Bounds on ground-state correlations in the t–J model on a chain with triangles and four sites per cell at n = 1/4

Spin-½ electrons move on an infinite one-dimensional lattice with sites A, B, C and D in each cell, and the operators c are projected so that no site is doubly occupied. Each cell's bonds, with the far end's cell offset in brackets, are of four types:
  α: A–B, B–A(1)
  β: A–D
  γ: C–D
  δ: B–B(1)
Coordination numbers are 3 for A, 4 for B, 1 for C, and 2 for D.

  H = Σ_bonds [−t T_ij + J(S_i·S_j − (1/4) n_i n_j)],

with T_ij = Σ_σ (c†_iσ c_jσ + h.c.), n_i = n_i↑ + n_i↓ and S_i the spin at i. Here t = 1 and J = 0.4. There are n = 1/4 electrons per site, or 1 per cell, and e is the ground-state energy per site. What can be proved about ⟨n(A0) n(D0)⟩ and ⟨S(A0)·S(D0)⟩ and about other local means, in any ground state averaged over the translations and point symmetries of H? Sites are named by position, so B1 is site B of cell 1.

Bounds and proved ranges are rounded outwards (lower ends down, upper ends up). Percentages and ratios come from the printed numbers.

Averaging also over spin rotations changes none of the means bounded here. The state's expectation values (moments) have the given density, and obey four more kinds of constraint. Minimizing and maximizing a mean over all symmetric moments that do so is a semidefinite program, whose dual certifies the range.

Positivity: ⟨O†O⟩ ≥ 0 for every O on one bond, and for all linear combinations of the following. Operators are taken from windows: those of radius 0 to 5, counted in bonds, around the site D0 hold 1, 3, 5, 9, 15 and 23 sites. The largest supplies c_i. That of radius 2 supplies S_i; n_i; c†_i c_j; c_i c_j; ñ_i c_j; S_i c_j; S_i S_j; S_i c_l; ñ_i c_l. Here a pair i, j is a bond; l is two bonds from i; ñ_i = n_i − 2/3. Adjoints and all spin components are included. Positivity is also imposed for all O on the sites B0 A1 B1 C1 D1. These involve 669 moments and give e ≥ −0.5974.

Energy: a ground state lies below every trial state. Uncorrelated sites, filled at random, have energy −1/128. A Fermi sea with one fixed spin direction on each site (a net spin of 0.12 per site) gives e ≤ −0.5323. Matrix-product states of bond dimension 16, 40 and 100 give e ≤ −0.5631, −0.5649 and −0.5652. So the moments' energy is held below −0.5652.

Stationarity: ⟨[H, O]⟩ = 0 for every number-conserving O. A search among O of low degree gave 19 independent equations with no new moments, raising the bound to −0.5955. Examples follow. We write S_ij = ½ c†_i σ c_j + h.c. (σ being the Pauli matrices).
O = Σ_σ c†_iσ c_jσ − h.c., with i = B1, j = A1, gives after merging equivalent terms
  −2⟨n(A1)⟩ + 2⟨n(B1)⟩ − ⟨T(A1,B1)⟩ + ⟨T(B1,D1)⟩ − ⟨T(A1,A2)⟩ − ⟨T(A1,B2)⟩ + ⟨T(B1,B2)⟩ − 0.5⟨n(A1) T(B1,D1)⟩ + 0.1⟨n(D1) T(A1,B1)⟩ + 2⟨S(A1)·S(B1,D1)⟩ − 0.4⟨S(D1)·S(A1,B1)⟩ − 0.1⟨n(A1) T(B1,A2)⟩ + 0.5⟨n(B1) T(A1,A2)⟩ + 0.4⟨S(A1)·S(B1,A2)⟩ − 2⟨S(B1)·S(A1,A2)⟩ + 0.5⟨n(B1) T(A1,B2)⟩ − 0.1⟨n(B2) T(A1,B1)⟩ − 2⟨S(B1)·S(A1,B2)⟩ + 0.4⟨S(B2)·S(A1,B1)⟩ + 0.5⟨n(B0) T(A1,B1)⟩ − 0.5⟨n(A1) T(B0,B1)⟩ − 2⟨S(B0)·S(A1,B1)⟩ + 2⟨S(A1)·S(B0,B1)⟩ = 0.
Without stationarity, the moments found at the lowest and highest ⟨n(A0) n(D0)⟩ make it 0.10 and −0.40.
O = Σ_σ c†_iσ c_jσ − h.c., with i = D0, j = C0, gives after merging equivalent terms
  −2⟨n(C0)⟩ + 2⟨n(D0)⟩ − ⟨T(A0,C0)⟩ − 0.1⟨n(A0) T(C0,D0)⟩ + 0.5⟨n(D0) T(A0,C0)⟩ + 0.4⟨S(A0)·S(C0,D0)⟩ − 2⟨S(D0)·S(A0,C0)⟩ = 0.
From the best trial state's unrounded means these terms are about −0.1557, 0.4238, −0.2712, −0.0031, 0.0015, −0.0052 and 0.0099, which cancel to four decimals. Without stationarity, the moments found at the lowest and highest ⟨n(A0) n(D0)⟩ make it −0.06 and 0.19.
O = Σ_σ c†_iσ c_jσ − h.c., with i = D0, j = A0, gives after merging equivalent terms
  −2⟨n(A0)⟩ + 2⟨n(D0)⟩ − ⟨T(A0,C0)⟩ + 2⟨T(B0,D0)⟩ − ⟨n(A0) T(B0,D0)⟩ + 0.2⟨n(B0) T(A0,D0)⟩ + 4⟨S(A0)·S(B0,D0)⟩ − 0.8⟨S(B0)·S(A0,D0)⟩ − 0.1⟨n(C0) T(A0,D0)⟩ + 0.5⟨n(D0) T(A0,C0)⟩ + 0.4⟨S(C0)·S(A0,D0)⟩ − 2⟨S(D0)·S(A0,C0)⟩ = 0.
From the best trial state's unrounded means these terms are about −0.68938, 0.42382, −0.27123, 0.65254, −0.03561, 0.02661, −0.16504, 0.04857, −0.00065, 0.00154, −0.00104 and 0.00986, with sum −0.00001. Without stationarity, the moments found at the lowest and highest ⟨n(A0) n(D0)⟩ make it 0.04 and −0.01.

Stability: the state is a ground state of H − μN for some chemical potential μ, so ⟨O†[H − μN, O]⟩ ≥ 0. This is imposed for linear combinations of one-site operators from the window of radius 2. Since μ is unknown, they have to conserve N. For Hermitian O it is the sum rule ⟨[O, [H, O]]⟩ ≥ 0:
  O = n(A0) gives 2⟨T(A0,B0)⟩ + ⟨T(A0,D0)⟩ ≥ 0;
  O = Sᶻ(A0) gives 0.5⟨T(A0,B0)⟩ − (8/15)⟨S(A0)·S(B0)⟩ + 0.25⟨T(A0,D0)⟩ − (4/15)⟨S(A0)·S(D0)⟩ ≥ 0.

The table has the proved ranges as constraints are added, and then as some are weakened again.
constraints | ⟨n(A0) n(D0)⟩ | ⟨S(A0)·S(D0)⟩ | seconds
single bonds and energy | 0.000 to 0.326 | −0.244 to 0.076 | <0.1
positivity and energy | 0.000 to 0.105 | −0.071 to 0.022 | 2
+ stationarity | 0.000 to 0.072 | −0.048 to 0.014 | 2
+ stability | 0.000 to 0.072 | −0.048 to 0.014 | 3
all four, with the mean-field ceiling −0.5323 | 0.000 to 0.102 | −0.072 to 0.021 | 3
no energy ceiling | 0.000 to 0.343 | −0.252 to 0.078 | 2
no energy ceiling and no stability | 0.000 to 0.343 | −0.253 to 0.085 | 2
For ⟨n(A0) n(D0)⟩, stationarity narrows the range by 31%. With no ceiling it is 4.8 times as wide. For ⟨S(A0)·S(D0)⟩, stationarity narrows the range by 33%. With no ceiling it is 5.3 times as wide.

With all constraints, the proved ranges are these, beside uncertified values.
mean | bonds apart | proved range | best trial state | mean field
⟨n(A0)⟩ | 0 | 0.236 to 0.439 | 0.345 | 0.333
⟨n(B0)⟩ | 0 | 0.310 to 0.484 | 0.366 | 0.299
⟨n(C0)⟩ | 0 | 0.027 to 0.144 | 0.078 | 0.106
⟨n(D0)⟩ | 0 | 0.107 to 0.264 | 0.212 | 0.261
⟨T(C0,D0)⟩ | 1 | 0.070 to 0.365 | 0.252 | 0.329
⟨T(B0,B1)⟩ | 1 | 0.318 to 0.635 | 0.445 | 0.371
⟨T(A0,D0)⟩ | 1 | 0.210 to 0.586 | 0.481 | 0.530
⟨T(A0,B0)⟩ | 1 | 0.408 to 0.637 | 0.504 | 0.450
⟨S(A0)·S(D0)⟩ | 1 | −0.048 to 0.014 | −0.009 | 0.004
⟨S(C0)·S(D0)⟩ | 1 | −0.039 to 0.011 | −0.0004 | 0.0002
⟨S(B0)·S(B1)⟩ | 1 | −0.156 to 0.029 | −0.031 | 0.014
⟨S(A0)·S(B0)⟩ | 1 | −0.093 to 0.014 | −0.038 | 0.012
⟨n(A0) n(D0)⟩ | 1 | 0.000 to 0.072 | 0.020 | 0.017
⟨n(A0) n(B0)⟩ | 1 | 0.018 to 0.141 | 0.078 | 0.049
⟨n(C0) n(D0)⟩ | 1 | 0.000 to 0.052 | 0.001 | 0.001
⟨n(B0) n(B1)⟩ | 1 | 0.006 to 0.232 | 0.098 | 0.055

The sign of the spin correlation is left open for ⟨S(A0)·S(D0)⟩, ⟨S(C0)·S(D0)⟩, ⟨S(B0)·S(B1)⟩ and ⟨S(A0)·S(B0)⟩. The ranges prove, for instance, ⟨n(A0)⟩ > ⟨n(C0)⟩, ⟨n(B0)⟩ > ⟨n(C0)⟩, ⟨n(B0)⟩ > ⟨n(D0)⟩ and ⟨T(A0,B0)⟩ > ⟨T(C0,D0)⟩. They exclude the mean-field value of ⟨n(B0)⟩. The energy itself is known to 5.4% of the 0.5574 gained over the uncorrelated sites: −0.5955 ≤ e ≤ −0.5652.